The π population of N3 in 1,3,5-triazine from density matrices under an energy cap

1,3,5-Triazine, C₃H₃N₃, is the planar ring N–CH–N–CH–N–CH, numbered 1 to 6 in that order. The ring atoms lie on a circle in the yz plane, with z pointing from its centre to N1 and numbers increasing from +z towards +y, and outside bonds are radial. Its bonds, and their symmetric copies, are N1–C2 = 1.33 and C–H = 1.09 Å. Ĥ is the Coulomb Hamiltonian of 6 π electrons (36 more are frozen) in 6 orbitals: π₁² π₂² π₃² of Hartree–Fock (RHF) in cc-pVDZ, and the 3 virtual π combinations closest to the STO-3G space. Its rounded integrals define a finite-basis problem, not the continuum one. Energies are in mEh, with totals counted from E(RHF) = −278.705 Eh. The Fock levels are π₁ −603, π₂ −428, π₃ −428, π₄ 182, π₅ 182 and π₆ 414. Percentages are uncertified weights of vectors in excitations i → a of the RHF determinant (only the largest are listed).

ψ is the lowest of 95 ¹A₁ states (in C₂v), and A is the π population of N3, the number of electrons in its atomic orbital, averaged over its C₂v images. Operators are projected on these states. Atomic orbitals are the valence STO-3G functions, projected on the active orbitals and Löwdin-orthogonalized. Enclose ⟨A⟩ in ψ by semidefinite programs over the 204 elements of the one- and two-electron density matrices, given the electron number N, the spin S and an upper bound U on the energy. Bounds are rounded outwards. Widths are taken from the printed bounds; other table entries, intermediate steps and diagnostics use unrounded values.

The one-electron matrix of A has the rounded eigenvalues 0 (×4), 0.5 (×2). Filling the unrounded ones from either end with 3 pairs gives A₋ = 0 ≤ A ≤ A₊ = 2. Shell by shell, RHF gives 2×0.1736 (π₁) + 2×0.3076 (π₂) + 2×0.1025 (π₃) ≈ 1.167. Every state has ⟨O†O⟩ ≥ 0 for O ~ aa (D), a†a† (Q) and a†a (G), and ⟨O†O + OO†⟩ ≥ 0 for aaa (T1) and a†aa (T2). For O ~ a†a that keep its spin and spatial symmetry, the eigenstate ψ also obeys 7 Brillouin equations ⟨[Ĥ, O]⟩ = 0 (B) and, being the lowest, stability, ⟨[O†, [Ĥ, O]]⟩ ≥ 0 (St). So ⟨A⟩ lies between the extremes of A over all density matrices that pass these tests and have ⟨Ĥ⟩ ≤ U; no gap is needed. With U = −74.65, from full CI, verified dual solutions give these intervals, whose widths are in units of 0.0494, the distance from RHF's 1.1675 to the uncertified true 1.1181:
conditions | largest block | seconds | energy ≥ | ⟨A⟩ | width
D and occupations ≤ 2 | 13 | 0.11 | −1135 | [A₋, A₊] | 40
DQ | 13 | 0.14 | −365 | [0.69, 1.45] | 15
DQG | 20 | 0.24 | −89 | [0.97, 1.26] | 5.9
DQG + B | 20 | 0.27 | −89 | [1.076, 1.155] | 1.6
DQG + T1 + T2 | 112 | 2.6 | −75.10 | [1.092, 1.144] | 1.1
DQG + T1 + T2 + B | 112 | 2.7 | −75.10 | [1.111, 1.124] | 0.26

B removes 73% of the DQG width. It cannot raise the energy bound, since the relaxed set is closed under orbital rotations. T1 and T2 take the distance from that bound to U from 14.35 to 0.45, for which a square-root law predicts a width of 0.29×√(0.45/14.35) ≈ 0.051; it is 0.052. Keeping occupations between 0 and 2, DQG + B gives [1.06, 1.17] without D, [1.068, 1.160] without Q and [0.79, 1.29] without G.

On states of this N and S, with the squares O†O sorted by O's spin, the DQG certificates read, with rounded multipliers, A − 0.97 ⪰ 0.00507(U − Ĥ) + squares, whose mean in ψ includes 34% from triplet G, 25% from singlet D and 22% from singlet G; and 1.26 − A ⪰ 0.00518(U − Ĥ) + squares, whose mean in ψ includes 36% from triplet G, 21% from singlet G and 21% from singlet D. DQG's extreme one-electron density matrices (uncertified) differ most in:
element | of A | at the minimum | in ψ | at the maximum
π₂–π₄ | 0.243 | −0.196 | −0.050 | 0.118
π₃–π₅ | 0.081 | −0.112 | −0.050 | 0.034
π₁–π₆ | 0.167 | −0.085 | −0.010 | 0.035
π₃–π₆ | 0.128 | −0.055 | 0.000 | 0.058
The minimum has |⟨[Ĥ, O]⟩| = 180 for the rotation of π₂ into π₄, and a violated doublet T2 condition, led by a†(π₄) a(π₆) a(π₃). The maximum has |⟨[Ĥ, O]⟩| = 170 for the rotation of π₂ into π₄, and a violated doublet T2 condition, led by a†(π₂) a(π₁) a(π₅).

Looser caps give these intervals, beside the extremes over genuine states under the same cap:
cap U | all ¹A₁ states (uncertified) | DQG | DQG + B | DQG + B + St
none | – | [A₋, A₊] | [0.11, 1.85] | [0.49, 1.53]
0 (RHF) | [0.79, 1.45] | [0.76, 1.48] | [0.99, 1.22] | [0.99, 1.22]
−69.3 (CISD) | [1.03, 1.21] | [0.95, 1.29] | [1.068, 1.161] | [1.068, 1.161]
−74.65 (full CI) | [1.1156, 1.1207] | [0.97, 1.26] | [1.076, 1.155] | [1.076, 1.155]

Under the RHF and CISD caps, DQG + B gives a narrower interval than perfect knowledge of which density matrices belong to states would. With no cap, B and St leave 52% of DQG's interval, and B alone 87%. The RHF value, 1.1675, is first excluded by DQG + B, and DQG + T1 + T2 + B proves that correlation in this space lowers ⟨A⟩ by 0.043 to 0.057.